Ising model on the fcc lattice, with J₁, J₂, J₃ and J₄

The infinite fcc lattice consists of the integer points (x, y, z) with x + y + z even, with metric R² = x² + y² + z². Each site has a spin σ = ±1, and H = Σ J σᵢσⱼ, counting each pair once, with couplings labelled by symmetry class.

class | R² | example | pairs per site
1 | 2 | (0,0,0) to (1,1,0) | 6
2 | 4 | (0,0,0) to (2,0,0) | 3
3 | 6 | (0,0,0) to (2,1,1) | 12
4 | 8 | (0,0,0) to (2,2,0) | 6

Bound the ground-state energy per site, E₀, for (J₁, J₂, J₃, J₄) = (4, −1, −1, 1), (−4, 3, −1, 1), (2, 1, 1, 1) and (5, 3, 1, 1).

With spatial averages C = ⟨σᵢσⱼ⟩, the energy per site is E = 6J₁C₁ + 3J₂C₂ + 12J₃C₃ + 6J₄C₄. An inequality that holds in every state of a small cluster can be averaged over all the cluster's symmetry images. That makes it a linear constraint on these moments in any configuration, periodic or not. Below, a, b, c, … are the values on a cluster's sites, in order, and brackets give the classes of their pairs. Each step adds a constraint that the last optimum violates, and minimizes E again. The steps were picked from a wider search, with the final certificate known.

For (4, −1, −1, 1), E = 24C₁ − 3C₂ − 12C₃ + 6C₄. Term by term, E ≥ −45 at the moments (C₁, C₂, C₃, C₄) = (−1, 1, 1, −1).
On the equilateral triangle a (0,0,0), b (1,1,0), c (1,0,1) [all pairs in class 1], ⟨(a+b+c)²⟩ = 3 + 6C₁ ≥ 1, as the sum is odd, so L₁ = 1 + 3C₁ ≥ 0. It was −2 at the last optimum; now linear programming gives E ≥ −29 at (−1/3, 1, 1, −1).
On the triangle a (2,0,0), b (1,1,0), c (0,−1,1) [ab in class 1; ac, bc in 3], (a+b−c)² ≥ 1 gives L₂ = 1 + C₁ − 2C₃ ≥ 0. It was −4/3; now E ≥ −21 at (−1/3, 1, 1/3, −1).
On (2,0,0), (0,2,0), (0,0,2) [all pairs in class 4], (a+b+c)² ≥ 1 gives L₃ = 1 + 3C₄ ≥ 0. It was −2; now E ≥ −17 at (−1/3, 1, 1/3, −1/3).
On (0,0,0), (2,0,0), (0,1,1) [ac in 1; ab in 2; bc in 3], (a−b+c)² ≥ 1 gives L₄ = 1 + C₁ − C₂ − C₃ ≥ 0. It was −2/3; now E ≥ −15 at (−1/3, 1/3, 1/3, −1/3).
The certificate is E + 15 = (11/2)L₁ + (9/2)L₂ + 2L₃ + 3L₄, in which no term is negative. From above, a search of periodic cells suggests σ = −1 only where 2x + z ≡ 0, 1 mod 4 (4-site cell, chalcopyrite-like order). Per cell 16 of 24, 4 of 12, 16 of 48 and 16 of 24 pairs are antiparallel, which matches the optimum, so E₀ = −15.
Relative to the ordering energy (a uniformly random configuration’s energy minus this one’s), 15, the gap went 200%, 93%, 40%, 13%, 0, and dropping one constraint reopens it to 73% (L₁), 40% (L₂), 27% (L₃) or 13% (L₄). For general couplings the multipliers are (4J₁ + J₂ + 4J₃)/2 on L₁, (3J₂ − 12J₃)/2 on L₂, 2J₄ on L₃ and −3J₂ on L₄. Varying J₄ alone, the proof holds for J₄ ≥ 0.

For (−4, 3, −1, 1), E = −24C₁ + 9C₂ − 12C₃ + 6C₄. With L₁ to L₄, E ≥ −47 at (1, −1, 1, −1/3).
On (0,0,0), (2,0,0), (1,1,0) [ac, bc in 1; ab in 2], (a+b−c)² ≥ 1 gives L₅ = 1 − 2C₁ + C₂ ≥ 0. It was −2; now E ≥ −29 at (1, 1, 1, −1/3).
On (0,0,0), (1,1,0), (2,2,0) [ab, bc in 1; ac in 4], (a−b+c)² ≥ 1 gives L₆ = 1 − 2C₁ + C₄ ≥ 0. It was −4/3; now E ≥ −21 at (1, 1, 1, 1).
The certificate is E + 21 = 6L₂ + 9L₅ + 6L₆. Take σ = +1 everywhere. Per cell 0 of 6, 0 of 3, 0 of 12 and 0 of 6 pairs are antiparallel, which matches the optimum, so E₀ = −21.
Relative to the ordering energy, 21, the gap went 124%, 38%, 0, and dropping one constraint reopens it to 19% (L₂), 86% (L₅) or 38% (L₆). For general couplings the multipliers are 6J₁ + 6J₂ + 12J₄ on L₂, 3J₂ on L₅, 6J₄ on L₆ and −12J₁ − 12J₂ − 12J₃ − 24J₄ on (1 − C₃). Varying J₂ alone, the proof holds for 2 ≤ J₂ ≤ 3.

For (2, 1, 1, 1), E = 12C₁ + 3C₂ + 12C₃ + 6C₄. With L₁ to L₆, E ≥ −21 at (−1/3, −1, −1, −1/3).
On (1,2,−1), (0,0,0), (2,1,1) [all pairs in class 3], (a+b+c)² ≥ 1 gives L₇ = 1 + 3C₃ ≥ 0. It was −2; now E ≥ −13 at (−1/3, −1, −1/3, −1/3).
On (0,0,0), (2,0,0), (0,2,0) [ab, ac in 2; bc in 4], (a+b+c)² ≥ 1 gives L₈ = 1 + 2C₂ + C₄ ≥ 0. It was −4/3; now E ≥ −11 at (−1/3, −1/3, −1/3, −1/3).
On a (1,0,−1), b (0,1,−1), c (2,1,−1), d (0,0,0), e (2,0,0), f (0,2,0), g (2,2,0), k (1,0,1), l (0,1,1), m (2,1,1), o (1,2,1) [ab, ac, ad, ae, bd, bf, ce, cg, dk, dl, ek, em, fl, fo, gm, go, kl, km, lo, mo in 1; ak, bc, bl, cm, de, df, eg, fg, ko, lm in 2; af, ag, al, am, be, bg, bk, bo, cd, cf, ck, co, dm, do, el, eo, fk, fm, gk, gl in 3; ao, bm, cl, dg, ef in 4], ⟨(a+b+c+d+e+f+g+k+l+m+o)²⟩ = 11 + 40C₁ + 20C₂ + 40C₃ + 10C₄ ≥ 1, so L₉ = 1 + 4C₁ + 2C₂ + 4C₃ + C₄ ≥ 0. It was −8/3; now E ≥ −7 at (−1/3, 1, −1/3, −1/3).
On a cluster of 19 sites, optimized weights (not listed), checked on all 2¹⁹ states, give L₁₀ = 36 + 121C₁ + 7C₂ + 85C₃ + 63C₄ ≥ 0. It was −140/3; now E ≥ −469/107 at (11/107, 41/321, −1/3, −1/3).
On a (1,0,−1), b (0,1,−1), c (2,1,−1), d (1,2,−1), e (0,0,0), f (2,0,0), g (1,1,0), k (0,2,0), l (2,2,0), m (1,0,1), o (0,1,1), p (2,1,1), r (1,2,1) [ab, ac, ae, af, ag, bd, be, bg, bk, cd, cf, cg, cl, dg, dk, dl, eg, em, eo, fg, fm, fp, gk, gl, gm, go, gp, gr, ko, kr, lp, lr, mo, mp, or, pr in 1; ad, am, bc, bo, cp, dr, ef, ek, fl, kl, mr, op in 2; ak, al, ao, ap, bf, bl, bm, br, ce, ck, cm, cr, de, df, do, dp, ep, er, fo, fr, km, kp, lm, lo in 3; ar, bp, co, dm, el, fk in 4], ⟨(a+b+c+d+e+f−g+k+l+m+o+p+r)²⟩ = 13 + 24C₁ + 24C₂ + 48C₃ + 12C₄ ≥ 1, so L₁₁ = 1 + 2C₁ + 2C₂ + 4C₃ + C₄ ≥ 0. It was −22/107; now E ≥ −496/119 at (0, 86/357, −1/3, −53/357).
The certificate is E + 496/119 = (25/119)L₇ + (45/238)L₉ + (9/119)L₁₀ + (249/238)L₁₁. Take σ = −1 only at (−2,0,0), (0,0,0), (2,0,0), (0,2,0), (0,0,2), (0,2,2), (0,0,4), with periods (3,−1,0), (1,0,3), (0,3,−1) (14-site cell). Per cell 42 of 84, 18 of 42, 108 of 168 and 48 of 84 pairs are antiparallel, and the moments are (0, 1/7, −2/7, −1/7), so −496/119 ≤ E₀ ≤ −27/7. The gap, (25/119)·(1/7) + (9/119)·(26/7) = 37/119, comes from L₇ = 1/7 and L₁₀ = 26/7. The search did not close it.
Relative to the ordering energy, 27/7, the gap went 444%, 237%, 185%, 81%, 14%, 8.1%, and dropping one constraint widens it to 17% (L₇), 11% (L₉), 81% (L₁₀) or 14% (L₁₁). The simpler choice of σ = −1 only where 3x − z ≡ 0, 1, 3, 4, 7 mod 10 (10-site cell) has moments (1/15, 1/5, −1/3, −1/5), so the certificate's nonzero terms are L₉ = 2/15 and L₁₀ = 68/15, and it lies (45/238)·(2/15) + (9/119)·(68/15) = 219/595 above the lower bound.

For (5, 3, 1, 1), E = 30C₁ + 9C₂ + 12C₃ + 6C₄. With L₁ to L₁₁, E ≥ −11 at (−1/3, −1/3, 1/3, −1/3).
On a (1,0,−1), b (0,1,−1), c (2,1,−1), d (0,0,0), e (2,0,0), f (1,1,0), g (0,2,0), k (2,2,0), l (1,0,1), m (0,1,1), o (2,1,1), p (1,2,1) [ab, ac, ad, ae, af, bd, bf, bg, ce, cf, ck, df, dl, dm, ef, el, eo, fg, fk, fl, fm, fo, fp, gm, gp, ko, kp, lm, lo, mp, op in 1; al, bc, bm, co, de, dg, ek, gk, lp, mo in 2; ag, ak, am, ao, be, bk, bl, bp, cd, cg, cl, cp, do, dp, em, ep, gl, go, kl, km in 3; ap, bo, cm, dk, eg in 4], ⟨(a+b+c+d+e+2f+g+k+l+m+o+p)²⟩ = 15 + 84C₁ + 20C₂ + 40C₃ + 10C₄ ≥ 1, so L₁₂ = 7 + 42C₁ + 10C₂ + 20C₃ + 5C₄ ≥ 0. It was −16/3; now E ≥ −95/13 at (−3/13, −1/3, 5/13, −1/3).
On a cluster of 19 sites, optimized weights (not listed), checked on all 2¹⁹ states, give L₁₃ = 17 + 78C₁ + 24C₂ + 24C₃ + 15C₄ ≥ 0. It was −62/13; now E ≥ −141/22 at (−1/11, −17/66, 7/132, −1/3).
On a (0,0,0), b (1,1,0), c (2,2,0), d (2,0,2), e (0,2,2) [ab, bc in 1; bd, be in 3; ac, ad, ae, cd, ce, de in 4], ⟨(a+b+c+d+e)²⟩ = 5 + 4C₁ + 4C₃ + 12C₄ ≥ 1, so L₁₄ = 1 + C₁ + C₃ + 3C₄ ≥ 0. It was −5/132; now E ≥ −32/5 at (−1/11, −4/15, 3/55, −53/165).
On the sites of L₁₁, ⟨(a+b+c+d+e+f+g+k+l+m+o+p+r)²⟩ = 13 + 72C₁ + 24C₂ + 48C₃ + 12C₄ ≥ 1, so L₁₅ = 1 + 6C₁ + 2C₂ + 4C₃ + C₄ ≥ 0. It was −2/11; now E ≥ −156/25 at (−1/6, −7/75, 19/150, −8/25).
The certificate is E + 156/25 = (1/10)L₁₂ + (13/50)L₁₃ + (6/25)L₁₄ + (22/25)L₁₅. Take σ = −1 only at (−2,0,0), (0,0,0), (2,0,0), (0,4,0), (1,0,1), (1,2,1), (0,3,1), (0,5,1), with periods (2,−1,1), (−1,1,2), (2,5,−1) (16-site cell). Per cell 58 of 96, 26 of 48, 76 of 192 and 60 of 96 pairs are antiparallel, and the moments are (−5/24, −1/12, 5/24, −1/4), so −156/25 ≤ E₀ ≤ −6. The gap, (1/10)·(1/3) + (6/25)·(1/4) + (22/25)·(1/6) = 6/25, comes from L₁₂ = 1/3, L₁₄ = 1/4 and L₁₅ = 1/6. The search did not close it.
Relative to the ordering energy, 6, the gap went 83%, 22%, 6.8%, 6.7%, 4.0%, and dropping one constraint widens it to 5.6% (L₁₂), 22% (L₁₃), 4.2% (L₁₄) or 6.7% (L₁₅). The simpler choice of σ = −1 only where 2x + z ≡ 0, 1 mod 4 (4-site cell, chalcopyrite-like order) has moments (−1/3, 1/3, 1/3, −1/3), so the certificate's nonzero terms are L₁₂ = 4/3, L₁₃ = 2 and L₁₅ = 2/3, and it lies (1/10)·(4/3) + (13/50)·2 + (22/25)·(2/3) = 31/25 above the lower bound.

The searches whose results were kept took 3 s.